Barta's bound for the Heisenberg model on a polyhedron of 10 quadrilaterals and 1 hexagon

For 14 spins 1/2, H = Σ Sᵢ·Sⱼ over 23 bonds: the path 1–2–…–14, 1–8, 1–10, 2–7, 3–10, 4–11, 5–14, 6–13, 8–13, 9–12, 11–14. Bound the lowest energy E with total Sᶻ = 0, and the step from E to the lowest energy with Sᶻ = 1.

Bounds are rounded outwards (lower ones down, upper ones up) unless marked “about”. Errors and the step's range come from the printed bounds.

Rotating the sublattice {1,3,5,7,9,11,13} by π about z (Marshall) makes every exchange element −1/2, so E ≥ min Hψ/ψ for any ψ > 0 on the 3432 configurations with 7 spins down. By Lieb–Mattis the ground state has spin (7 − 7)/2 = 0, so E is its energy. If a counts antiparallel bonds, ψ = 1 has Hψ/ψ = 5.75 − a. As a is at most 23 and averages 23×2×7×7/(14×13) = 161/13, −17.25 ≤ E ≤ −6.634.

Take ψ = tᵃ with t = 1.28. Exchanging an antiparallel bond's spins adds −½t^(the change in a) to the diagonal energy. The worst configuration at each a:
a | configurations | down spins of the worst | Hψ/ψ
23 | 2 | {1,3,5,7,9,11,13} | −5.75 − ½(9t⁻⁴ + 12t⁻⁵ + 2t⁻⁶) ≥ −9.400
19 | 18 | {1,3,5,7,11,12,13} | −3.75 − ½(t⁴ + 2t⁻² + 8t⁻³ + 8t⁻⁴) ≥ −9.100
18 | 32 | {2,4,6,8,10,11,12} | −3.25 − ½(t⁵ + 1 + t⁻¹ + 3t⁻² + 4t⁻³ + 5t⁻⁴ + 3t⁻⁵) ≥ −9.096
17 | 94 | {2,4,6,8,10,11,13} | −2.75 − ½(4t + 2 + 2t⁻¹ + 2t⁻² + 4t⁻³ + 3t⁻⁴) ≥ −9.215
16 | 136 | {3,5,7,8,10,11,12} | −2.25 − ½(3t + 4 + 3t⁻¹ + 4t⁻² + t⁻³ + t⁻⁴) ≥ −8.988
15 | 254 | {1,2,4,6,8,11,12} | −1.75 − ½(2t³ + t² + 4 + 2t⁻¹ + 3t⁻² + 2t⁻³ + t⁻⁴) ≥ −9.027
14 | 472 | {1,2,4,6,9,11,12} | −1.25 − ½(2t³ + 2t + 5 + 3t⁻¹ + 2t⁻²) ≥ −8.910
13 | 586 | {1,2,5,6,10,11,12} | −0.75 − ½(t⁵ + 6t + 6) ≥ −9.308
12 | 624 | {2,4,5,7,8,9,12} | −0.25 − ½(t⁵ + 3t² + 4t + 4) ≥ −8.986
11 | 590 | {1,3,5,6,8,9,10} | 0.25 − ½(t⁶ + t⁴ + 3t² + 2t + 4) ≥ −9.029
10 | 328 | {3…9} | 0.75 − ½(t⁵ + t⁴ + 2t³ + 3t² + 2t + 1) ≥ −8.645
9 | 158 | {3,4,6,9,10,11,12} | 1.25 − ½(3t⁵ + t⁴ + t³ + t² + 1 + t⁻¹ + t⁻²) ≥ −8.310
8 | 88 | {1…5,7,8} | 1.75 − ½(t⁵ + t⁴ + 3t³ + 2t² + 1) ≥ −6.595
7 | 48 | {2,3,4,9,10,11,12} | 2.25 − ½(3t⁵ + t⁴ + t³ + t² + 1) ≥ −6.614
5 | 2 | {1,2,3,7,8,9,10} | 3.25 − ½(2t⁶ + 3t⁴) ≥ −5.175
So E ≥ −9.400. Raising t worsens the row a = 13, and lowering it a = 23. Numerically, those values of a hold 6.8% and 18% of the true state's weight.

For comparison, H is the sum of the stars of 3 and 4 bonds around {1,3,5,7,9,11,13}, with the minima −(3 + 2)/4 and −(4 + 2)/4, so E ≥ −5×1.25 − 2×1.5 = −9.25.

The eigenvector certifies −8.56440 ≤ E ≤ −8.56439. Barta's and Rayleigh's bounds, each optimized, with parameters counted after symmetry and errors relative to that upper end:
  tᵃ (1 parameter): −9.348 (9.1%) and −8.363 (2.4%)
  a factor per bond (8 parameters): −9.212 (7.6%) and −8.396 (2.0%)
  + pairs at distance 2 (18 parameters): −9.143 (6.8%) and −8.460 (1.2%)
  + all pairs (26 parameters, 0.2 s): −8.958 (4.6%) and −8.487 (0.90%)
Rayleigh's best t is about 1.374, and at its unrounded value Barta's bound is about −11.3.

With 6 spins down, such functions give [−8.461, −7.999]. So by them alone the singlet–triplet gap lies between −8.461 + 8.487 = 0.026 and −7.999 + 8.958 = 0.959. That sector's eigenvector certifies [−8.02930, −8.02929], and the two eigenvectors narrow the difference to [0.53509, 0.53511].